Enclosing the natural occupation numbers of HSeCl

HSeCl lies in the yz plane, with z pointing from Se to Cl and H on the +y side. It has Se–H = 1.48 Å, Se–Cl = 2.21 Å and ∠HSeCl = 95°. Ĥ is the Coulomb Hamiltonian of 14 electrons (38 more are frozen) in 9 orbitals: 15a′² 16a′² 17a′² 18a′² 6a″² 19a′² 7a″² of Hartree–Fock (RHF) in cc-pVDZ, and the 2 virtual combinations closest to the STO-3G space. Its rounded integrals define a finite-basis problem, not the continuum one. Energies are in mEh, with totals counted from E(RHF) = −2859.888 Eh. The Fock levels are 15a′ −1111 (81% on Cl), 16a′ −906 (67% on Se), 17a′ −571 (45% on Se), 18a′ −507 (59% on Cl), 6a″ −496 (81% on Cl), 19a′ −451 (73% on Cl), 7a″ −365 (80% on Se), 20a′ 110 (62% on Se) and 21a′ 305 (51% on H). Percentages are uncertified weights of orbitals on atoms and, below, of vectors in excitations i → a of the RHF determinant (only the largest are listed).

ψ is the lowest of 302 ¹A′ states (in Cs), and n₁ ≥ … ≥ n₉ are the eigenvalues of its spin-summed one-electron density matrix. Given sharp floors L under its energy and β under the next level, bound them from the energies E and occupations of trial states φ: Ritz vectors in the Hartree–Fock determinant's Krylov spaces. Bounds are rounded outwards. Widths are taken from the printed bounds; other table entries, intermediate steps and diagnostics use unrounded values.

As an exception, sums of occupations come from their rounded bounds. The margin (±) from Weyl's inequality is rounded up.

The second ¹A′ level (82% 19a′ → 20a′), rounded down, is β = 198. A verified Cholesky factorization of Ĥ − β plus a rank-one term proves that only ψ lies below it (this step needs the whole matrix, and is not timed below). A converged Temple bound gives L ≈ −38.174. By Eckart, the angle between φ and ψ has sin²θ ≤ (E − L)/(β − L). Half of any orbital's occupation is a probability, sin²α, and no measurement separates two states by more than their angle, so α moves by at most θ. By min–max this holds for each n_k.

Krylov 4 lies 0.30627 above L, so θ ≤ arcsin √(0.30627/236.174) ≈ 0.03602. Its n₈ = 0.0417 has α = 0.1449, so ψ's lies between 2 sin²(0.1449 − θ) and 2 sin²(0.1449 + θ), in [0.023, 0.065]. Its n₇ = 1.9641 has α = 1.4365, so ψ's lies between 2 sin²(1.4365 − θ) and 2 sin²(1.4365 + θ), in [1.942, 1.981]. Weyl's inequality with the trace distance gives only n₈ = 0.0417 ± 0.0721, which does not even prove it positive. The last column divides by the uncertified true n₈ = 0.0460.
φ | dimension | ms to find φ | E − L | θ ≤ | true θ (uncertified) | n₇ of φ | of ψ | n₈ of φ | of ψ | width/n₈
RHF | 1 | <0.1 | 38.2 | 0.414 | 0.20 | 2 | [1.676, 2] | 0 | [0, 0.324] | 7.0
Krylov 2 | 2 | 0.8 | 4.95 | 0.146 | 0.076 | 1.9773 | [1.875, 2] | 0.0263 | [0, 0.133] | 2.9
Krylov 4 | 4 | 1 | 0.306 | 0.0361 | 0.022 | 1.9641 | [1.942, 1.981] | 0.0417 | [0.023, 0.065] | 0.91
Krylov 6 | 6 | 2 | 0.0341 | 0.0121 | 0.0075 | 1.9598 | [1.952, 1.967] | 0.0460 | [0.039, 0.054] | 0.33
Krylov 8 | 8 | 2 | 0.00373 | 0.00398 | 0.0024 | 1.9597 | [1.9574, 1.9620] | 0.0462 | [0.0438, 0.0486] | 0.10
Krylov 12 | 12 | 3 | 5.21×10⁻⁵ | 0.000470 | 0.00030 | 1.9600 | [1.95972, 1.96026] | 0.0460 | [0.04566, 0.04624] | 0.013

With Krylov 12's θ ≤ 0.000470:
occupation | φ's natural orbital | in φ | α | in ψ
n₁ | 97% 6a″ | 1.99973 | 1.55916 | [1.999706, 1.999751]
n₂ | 90% 15a′ | 1.99944 | 1.55407 | [1.999408, 1.999472]
n₃ | 59% 19a′ | 1.99912 | 1.54981 | [1.999079, 1.999159]
n₄ | 97% 7a″ | 1.99797 | 1.53894 | [1.99791, 1.99804]
n₅ | 86% 16a′ | 1.99580 | 1.52498 | [1.99571, 1.99590]
n₆ | 64% 17a′ | 1.97082 | 1.44971 | [1.97059, 1.97105]
n₇ | 70% 18a′ | 1.95999 | 1.42888 | [1.95972, 1.96026]
n₈ | 100% 20a′ | 0.04595 | 0.15216 | [0.04566, 0.04624]
n₉ | 100% 21a′ | 0.03117 | 0.12518 | [0.03094, 0.03141]

The weak occupations, from n₈ on, add up to [0.0766, 0.0777], while 14 less the others gives [0.0763, 0.0779]. Between 0.02 and 1.98, a common rule for choosing active orbitals, lie n₆ to n₉, and provably no others. Lowering L by 0.1 would widen n₈ to [0.034, 0.060], by 1 to [0.015, 0.093] and by 10 to [0, 0.242].

Varying Se–H, with new orbitals, Krylov 12 gives:
Se–H | E − L | β − L | θ ≤ | n₇ of φ | of ψ | n₈ of φ | of ψ
1.30 Å | 5.43×10⁻⁵ | 238 | 0.000478 | 1.9603 (18a′) | [1.95998, 1.96053] | 0.0457 (20a′) | [0.04542, 0.04600]
1.48 Å | 5.21×10⁻⁵ | 236 | 0.000470 | 1.9600 (18a′) | [1.95972, 1.96026] | 0.0460 (20a′) | [0.04566, 0.04624]
1.70 Å | 7.24×10⁻⁵ | 233 | 0.000558 | 1.9480 (17a′) | [1.94764, 1.94836] | 0.0546 (21a′) | [0.05426, 0.05499]
2.00 Å | 0.000247 | 222 | 0.00106 | 1.8939 (19a′) | [1.8929, 1.8948] | 0.1098 (20a′) | [0.1088, 0.1108]
2.40 Å | 0.00109 | 199 | 0.00234 | 1.7735 (19a′) | [1.7705, 1.7765] | 0.2320 (20a′) | [0.2290, 0.2351]